Seven quantum particles joined as a network of 19 bonds: bounds from springs

Seven distinguishable particles of mass 1, except that numbers 2, 3 and 7 have mass 10, move in the two-dimensional continuum at zero total momentum. They are bonded along 12, 13, 14, 16, 17, 23, 24, 25, 26, 27, 34, 35, 36, 37, 45, 47, 56, 57, 67, and H = Σpᵢ²/2mᵢ + Σ_bonds v(r), with ħ = 1. Bound the ground-state energy E for v = −1/r and v = r³.

Bounds are rounded outwards (lower ones down, upper ones up), and the constants in their formulas in the safe direction. Percentages come from the printed numbers.

If the kinetic energy is at least Σap², with each p conjugate to its bond, then E is at least the sum of the lowest levels e(a) of ap² + v. The naive split divides each particle's 1/2m equally among its bonds. Any springs kr²/2 on the bonds give a split that wastes nothing: if their ground state has ⟨r²⟩ = D on a bond, then a = kD²/2 and p = Σₗ⟨rₗ·r⟩pₗ/⟨r²⟩ (optimized Hall–Post). In the tables D, a and e are rounded down in turn, and sums count each bond of a row. For k = 1 the normal modes' z = ω² solve (10z − 7)²(5z − 17)(z − 5)²(z − 7) = 0, and are 0.700, 0.700, 3.40, 5, 5, 7, so Σω = ΣD ≈ 10.6.
bonds | naive a | D | a
12, 13, 17, 24, 25, 26, 34, 35, 36, 47, 57, 67 | 1/10 + 1/120 = 13/120 | 0.55143 | 0.15203
14, 16, 45, 56 | 1/10 + 1/10 = 1/5 | 0.82517 | 0.34045
23, 27, 37 | 1/120 + 1/120 = 1/60 | 0.23904 | 0.02857

For v = −1/r, scaling gives e(a) = −1/a. The best springs obey k ∝ 1/D^(3/2), solved by iteration (0.06 s) and rounded.
bond | naive e | e at k = 1 | tuned k | D | a | e
12 (×12) | −9.24 | −6.58 | 0.065 | 2.1686 | 0.1528 | −6.55
14 (×4) | −5.00 | −2.94 | 0.028 | 3.8008 | 0.2022 | −4.95
23 (×3) | −60.00 | −35.01 | 1 | 0.3502 | 0.0613 | −16.32
Summing over bonds gives E ≥ −310.88 (naive), −195.75 (k = 1) and −147.36 (tuned k). Parabolas α + 540 kr²/2 that touch v lie above it, so envelope theory gives Σα + Σω ≤ −110.41 + 3.17 × √540, and E ≤ −36.74. A Gaussian with variances sD has ⟨H⟩ ≤ 0.79203/s − 19.137/√s, so E ≤ −115.59 at s = 0.00685. Write it as exp(−ρ²/4s). Any function of this hyperradius ρ sees at most −0.26401∇² − 62.045/ρ in 12 dimensions, the operator that reproduces those terms, so E ≤ −120.50.
Thus −147.36 ≤ E ≤ −120.50. Relative to the best upper bound, the three splits fall short by 158%, 62% and 22%, and the envelope misses by 70%. Tuning the springs closes 64% of the gap left at k = 1.

For v = r³, scaling gives e(a) ≥ 2.18746 a^(3/5). The best springs obey k ∝ √D, solved by iteration (0.06 s) and rounded.
bond | naive e | e at k = 1 | tuned k | D | a | e
12 (×12) | 0.576 | 0.70647 | 0.83 | 0.59676 | 0.14779 | 0.69458
14 (×4) | 0.832 | 1.14596 | 1 | 0.86446 | 0.37364 | 1.21174
23 (×3) | 0.187 | 0.25911 | 0.57 | 0.28199 | 0.02266 | 0.22547
Summing over bonds gives E ≥ 10.801 (naive), 13.83881 (k = 1) and 13.85833 (tuned k). Parabolas α + 2.27 kr²/2 that touch v lie below it, so envelope theory gives Σα + Σω ≥ −2.474 + 9.883 × √2.27, and E ≥ 12.416. A Gaussian with variances sD has ⟨H⟩ ≤ 2.4710/s + 34.578 s^(3/2), so E ≤ 13.917 at s = 0.296. Functions of its hyperradius see at most −0.82367∇² + 0.78398 ρ³ in 12 dimensions, so E ≤ 13.900.
Thus 13.85833 ≤ E ≤ 13.900. Relative to the best upper bound, the three splits fall short by 22%, 0.44% and 0.30%, and the envelope misses by 11%. Tuning the springs closes 32% of the gap left at k = 1.